A Schur complement for the quantum Blume–Capel model on a triangle

The bonds ⟨ij⟩ are 1–2, 1–3, 2–3. For spins 1, H = Σ J SᵢᶻSⱼᶻ + Σ D (Sᵢᶻ)² − Σ h Sᵢˣ. Enclose the lowest eigenvalue E₀ for
  (a) J = 1; D = 4; h = 1
  (b) J = −1; D = 2; h = 4
  (c) J = −1; D = 2; h = 1

Bounds, including intermediate ones, are rounded outwards (lower ones down, upper ones up). Percentages come from the rounded numbers as printed.

(a) To avoid roots, write each coefficient as ψ times √2 for every site with Sᶻ = 0. No off-diagonal element is positive, so by Perron–Frobenius some ground state is nonnegative and has every symmetry. Up to the site permutations (1 2 3) and (1 2), and flipping all spins, the amplitudes (with their weights) are ψ₁ on ↑↑↑ (2), ψ₂ on ↑↑0 (12), ψ₃ on ↑↑↓ (6), ψ₄ on ↑00 (24), ψ₅ on ↑0↓ (12), ψ₆ on 000 (8). The weight w counts the configurations that share an amplitude, times 2 for each site with Sᶻ = 0. H is symmetric for the squared norm Σ wψ², and ⟨H⟩ = Σ wψ(Hψ)/Σ wψ². On the amplitudes, H acts as
  (Hψ)₁ = 15ψ₁ − 3ψ₂
  (Hψ)₂ = −(1/2)ψ₁ + 9ψ₂ − (1/2)ψ₃ − 2ψ₄
  (Hψ)₃ = −ψ₂ + 11ψ₃ − 2ψ₅
  (Hψ)₄ = −ψ₂ + 4ψ₄ − ψ₅ − ψ₆
  (Hψ)₅ = −ψ₃ − 2ψ₄ + 7ψ₅
  (Hψ)₆ = −3ψ₄

Single out ψ₆, which has the lowest diagonal entry. Call its index a, and write Hₐₖ for the coefficient of ψₖ in (Hψ)ₐ. The block Q of the other amplitudes has no positive off-diagonal element. So for any positive vector u, it exceeds the diagonal matrix of the ratios dₖ = (Qu)ₖ/uₖ by a sum of squares. Eliminating those amplitudes then proves H ≥ E, if E is below every dₖ and Σₖ HₐₖHₖₐ/(dₖ − E) ≤ Hₐₐ − E. With u = (1, …, 1) the ratios are 12, 6, 8, 2, 4, and E = −1 passes:
  3/(2 + 1) ≤ 1.0000 ≤ 1.

With u = (1, 1, 1, 3, 1) the ratios are 12, 2, 8, 10/3, 0, and E = −0.74 passes:
  3/(10/3 + 0.74) ≤ 0.7365 ≤ 0.74.

For an upper bound, ψ = (0, 1, 0, 4, 1, 17) has Hψ = (−3, 1, −3, −3, −1, −12) and ⟨H⟩ = (12 − 288 − 12 − 1632)/(12 + 384 + 12 + 2312) = −12/17 ≤ −0.7058. Second-order perturbation theory, Hₐₐ − Σₖ HₐₖHₖₐ/(Hₖₖ − Hₐₐ), gives −3/4 = −0.75, provably too low.

Hence −0.74 ≤ E₀ ≤ −0.7058, a gap of 4.8% of the trial energy's depth below the best unsymmetrized configuration (at 0). Numerically (uncertified) E₀ ≈ −0.7092, so the lower bound has 90% of the slack.

(b) Now
  (Hψ)₁ = 3ψ₁ − 12ψ₂
  (Hψ)₂ = −2ψ₁ + 3ψ₂ − 2ψ₃ − 8ψ₄
  (Hψ)₃ = −4ψ₂ + 7ψ₃ − 8ψ₅
  (Hψ)₄ = −4ψ₂ + 2ψ₄ − 4ψ₅ − 4ψ₆
  (Hψ)₅ = −4ψ₃ − 8ψ₄ + 5ψ₅
  (Hψ)₆ = −12ψ₄

Single out ψ₆. With u = (1, …, 1) the ratios are −9, −9, −5, −6, −7, and E = −10.62 passes:
  48/(−6 + 10.62) ≤ 10.3897 ≤ 10.62.

For an upper bound, ψ = (6, 6, 4, 7, 5, 9) has Hψ = (−54, −58, −36, −66, −47, −84) and ⟨H⟩ = (−648 − 4176 − 864 − 11088 − 2820 − 6048)/(72 + 432 + 96 + 1176 + 300 + 648) = −2137/227 ≤ −9.4140. Second-order perturbation theory gives −24, provably too low.

Hence −10.62 ≤ E₀ ≤ −9.4140, a gap of 13% of the trial energy's depth below the best unsymmetrized configuration (at 0). Numerically E₀ ≈ −9.4154, so the lower bound has over 99% of the slack.

(c) Now
  (Hψ)₁ = 3ψ₁ − 3ψ₂
  (Hψ)₂ = −(1/2)ψ₁ + 3ψ₂ − (1/2)ψ₃ − 2ψ₄
  (Hψ)₃ = −ψ₂ + 7ψ₃ − 2ψ₅
  (Hψ)₄ = −ψ₂ + 2ψ₄ − ψ₅ − ψ₆
  (Hψ)₅ = −ψ₃ − 2ψ₄ + 5ψ₅
  (Hψ)₆ = −3ψ₄

Single out ψ₆. With u = (1, …, 1) the ratios are 0, 0, 4, 0, 2, and E = −1.74 passes:
  3/(0 + 1.74) ≤ 1.7242 ≤ 1.74.

With u = (3, 3, 1, 5, 2) the ratios are 0, −1, 0, 1, −1/2, and E = −1.31 passes:
  3/(1 + 1.31) ≤ 1.2988 ≤ 1.31.

For an upper bound, ψ = (2, 3, 1, 6, 2, 14) has Hψ = (−3, −9/2, 0, −7, −3, −18) and ⟨H⟩ = (−12 − 162 − 1008 − 72 − 2016)/(8 + 108 + 6 + 864 + 48 + 1568) = −1635/1301 ≤ −1.2567. Second-order perturbation theory gives −3/2 = −1.5, provably too low.

Hence −1.31 ≤ E₀ ≤ −1.2567, a gap of 4.2% of the trial energy's depth below the best unsymmetrized configuration (at 0). Numerically E₀ ≈ −1.2583, so the lower bound has 97% of the slack.